Whole electrons as constraints: protonated hydrogen cyanide (HCNH⁺) as the C–N bond stretches, (8e, 8o)

The model geometry is linear, with these bond lengths in Å: C–N 1.14; C–H1 1.10; N–H2 1.02. From there C–N is set to r = 1.14, 2.3, 2.9 and 3.6 Å, the pieces moving rigidly. At each point H is the Coulomb Hamiltonian of 8 electrons in the 8 active orbitals of a ¹B₁ CASSCF/STO-3G solution, with 3 inner orbitals (3 a₁) kept full. The orbitals are instead those of ¹A₁ at 1.14 Å. This finite model is defined by its integrals in double precision, and its lower bounds say nothing about the continuum.

The active orbitals are rotated to diagonalize their Löwdin population on one side of the bond, A (C and H1), assigned to A if that exceeds ½, and made natural within each side. At 3.6 Å, A has orbitals 1, 2 and 3 of these (C2v labels):
1 (a₁): σ on C; C 2p 60%, C 2s 35%
2 (b₂): C 2pπ
3 (b₁): C 2pπ
4 (a₁): σ on N; N 2s 85%, N 2p 14%
5 (a₁): σ(N–H2); N 2p 54%, H2 1s 42%
6 (b₁): N 2pπ
7 (b₂): N 2pπ
8 (a₁): σ*(N–H2); H2 1s 57%, N 2p 33%

E(r) is H's lowest singlet eigenvalue, in millihartree (mEh) from −92.140 hartree, and the stretching energy is E(3.6 Å) − E(1.14 Å). Do the density-matrix lower bounds share out fractions of an electron, and what does it buy to forbid that?

Energy bounds are rounded outwards (lower ones down, upper ones up). The gaps and percentages that follow come from the printed numbers.

⟨H⟩ is linear in the one- and two-electron density matrices (the moments), so its minimum under conditions that every state obeys is a lower bound, here certified in interval arithmetic. The minimizing moments are called the optimum. With annihilators a, occupations n = a†a and their total N, ⟨B†B⟩ ≥ 0 for any linear combination B of monomials aa (D), a†a† (Q) or a†a (G). For aaa (T1) or a†aa (T2), the three-electron terms cancel in ⟨B†B + BB†⟩ ≥ 0. The moments are spin-invariant, and obey the sum rules ⟨X(N − 8)⟩ = ⟨XS_z⟩ = 0 for X = 1 or a†a.

A count K, meaning a sum of occupations with integer coefficients, has integer eigenvalues, so ⟨(K − j)(K − j − 1)⟩ ≥ 0 for every whole j. This cut is linear in the moments. It says that if ⟨K⟩ has the fractional part f, then K's variance is at least f(1 − f), where G only asks for 0.

Full CI gives a numerically exact trial state Ψ, and a stretching energy of 391.682 mEh. Each lower bound below is followed by its gap to the trial energy, as a share of that. N_A counts the active electrons on A, and is listed by its mean and variance (rounded and uncertified). A ! marks a variance that no state could have.
r | E ≤ | N_A in Ψ | E ≥ by DQG | its N_A | E ≥ by DQG+T1+T2 | its N_A
1.14 Å | −0.061 | 2.461, 0.817 | −15.75 (4.0%) | 2.469, 0.776 | −1.240 (0.30%) | 2.462, 0.807
2.3 Å | 377.35 | 2.090, 0.087 | 317.9 (15%) | 2.409, 0.055 ! | 343.4 (8.7%) | 2.353, 0.043 !
2.9 Å | 385.550 | 2.011, 0.011 | 315.1 (18%) | 2.382, 0.005 ! | 331.7 (14%) | 2.331, 0.003 !
3.6 Å | 391.621 | 2.000, 0.000 | 312.4 (20%) | 2.389, 0.001 ! | 328.7 (16%) | 2.335, 0.000 !
So at 3.6 Å, DQG and DQG+T1+T2 share the charge between the sides as no state or mixture of states could.

At 3.6 Å, Ψ has the leading weights |11022110⟩ 0.982, |11020112⟩ 0.011, |11021111⟩ 0.0046, |11012111⟩ 0.0020 (digits are occupations), and the mean occupations 1.00, 1.00, 0.00, 2.00, 1.97, 1.00, 1.00, 0.03. The DQG optimum has 1.37, 0.51, 0.51, 1.95, 1.95, 0.84, 0.84, 0.03. Another singlet lies within 1 mEh of Ψ, so a difference in occupations need not be an error. A search over coefficients 0 and ±1 now adds, at first one at a time, cuts that are violated by over 0.001 (n with no arrow counts both spins). Each line describes the optimum under the cuts above it, only the first few are shown, and a sum marked ≈ was taken before rounding. From DQG, each line's cut is the best of up to six tried, except an opening one for N_A.

From DQG, where E ≥ 312.4:
K = N_A = n₁ + n₂ + n₃ has the mean 1.371 + 0.509 + 0.509 ≈ 2.389 and, from its terms' variances and covariances, the variance 0.287 + 0.286 + 0.286 + 2(−0.145 − 0.145 − 0.138) ≈ 0.001, below 0.389×0.611 = 0.238 (in Ψ, 2.000 and 0.000). Imposing ⟨(K − 2)(K − 3)⟩ ≥ 0 gives E ≥ 383.29, with 89% of the gap closed.
K = n₁ + n₂ + n₄↓ + n₇ − n₆ has the mean 2.543 and the variance 0.080, below 0.543×0.457 = 0.248 (in Ψ, 2.999 and 0.002). Imposing ⟨(K − 2)(K − 3)⟩ ≥ 0 gains next to nothing.
K = n₆ + n₇ − n₁ − n₈↑ has the mean 0.901 and the variance 0.041, below 0.901×0.099 = 0.089 (in Ψ, 0.985 and 0.015). Imposing ⟨K(K − 1)⟩ ≥ 0 gains next to nothing.
K = n₂ + n₄↑ + n₇ − n₆ has the mean 1.490 and the variance 0.164, below 0.490×0.510 = 0.250 (in Ψ, 1.998 and 0.002). Imposing ⟨(K − 1)(K − 2)⟩ ≥ 0 gains next to nothing.
K = n₁ + n₂ + n₃ + n₄↓ has the mean 3.046 and the variance 0.027, below 0.046×0.954 = 0.044 (in Ψ, 2.999 and 0.002). Imposing ⟨(K − 3)(K − 4)⟩ ≥ 0 gives E ≥ 384.17, with 91% of the gap closed so far.

From DQG+T1+T2, where E ≥ 328.7:
K = N_A = n₁ + n₂ + n₃ has the mean 2.335 and the variance 0.000, below 0.335×0.665 = 0.223 (in Ψ, 2.000 and 0.000). Imposing ⟨(K − 2)(K − 3)⟩ ≥ 0 gives E ≥ 391.568, with 99.9% of the gap closed.

At 2.3 Å, the orbitals are 1 [σ on C, a₁], 2 [C 2pπ, b₂], 3 [C 2pπ, b₁], 4 [mainly s (σ), a₁], 5 [σ(N–H2), a₁], 6 [N 2pπ, b₂], 7 [N 2pπ, b₁] and 8 [σ*(N–H2), a₁], with the first 3 on A. Ψ has the leading weights |11022110⟩ 0.887, |21021110⟩ 0.080, |11020112⟩ 0.0058, |11012111⟩ 0.0053, and the mean occupations 1.08, 1.00, 0.01, 1.99, 1.90, 1.00, 1.00, 0.03. The DQG optimum has 1.15, 0.63, 0.63, 1.95, 1.73, 0.93, 0.93, 0.04. Another singlet lies within 1 mEh of Ψ, so a difference in occupations need not be an error.

From DQG, where E ≥ 317.9:
K = N_A = n₁ + n₂ + n₃ has the mean 1.155 + 0.627 + 0.627 ≈ 2.409 and, from its terms' variances and covariances, the variance 0.229 + 0.264 + 0.264 + 2(−0.089 − 0.089 − 0.172) ≈ 0.055, below 0.409×0.591 = 0.242 (in Ψ, 2.090 and 0.087). Imposing ⟨(K − 2)(K − 3)⟩ ≥ 0 gives E ≥ 353.8, with 60% of the gap closed.
K = n₂ − n₇ has the mean −0.388 and the variance 0.181, below 0.612×0.388 = 0.237 (in Ψ, 0.006 and 0.009). Imposing ⟨K(K + 1)⟩ ≥ 0 gains next to nothing.

From DQG+T1+T2, where E ≥ 343.4:
K = N_A = n₁ + n₂ + n₃ has the mean 2.353 and the variance 0.043, below 0.353×0.647 = 0.228 (in Ψ, 2.090 and 0.087). Imposing ⟨(K − 2)(K − 3)⟩ ≥ 0 gives E ≥ 372.46, with 86% of the gap closed.

The lower bounds after up to 44 such cuts each (at most 12 a round), with the share of each gap that the cut for N_A alone closes, and that all of them close (– if the search found none violated by over 0.001 at the start, or there was no gap):
r | DQG and cuts | N_A alone | all cuts | DQG+T1+T2 and cuts | N_A alone | all cuts
1.14 Å | −15.74 (4.0%) | – | 0.1% | −1.240 (0.30%) | – | –
2.3 Å | 354.1 (5.9%) | 60% (E ≥ 353.8) | 61% | 372.46 (1.2%) | 86% (E ≥ 372.46) | 86%
2.9 Å | 376.83 (2.2%) | 86% (E ≥ 375.86) | 88% | 384.986 (0.14%) | 99% (E ≥ 384.986) | 99%
3.6 Å | 384.57 (1.8%) | 89% (E ≥ 383.29) | 91% | 391.568 (0.014%) | 99.9% (E ≥ 391.568) | 99.9%

At 3.6 Å, DQG with cuts (6.4 s, the whole search included) is tighter than DQG+T1+T2 without (2.0 s). In this orbital space the stretching energy is at least 312.4 − (−0.061) = 312.461 mEh by DQG, and at least 391.568 − (−0.061) = 391.629 by DQG+T1+T2 and cuts.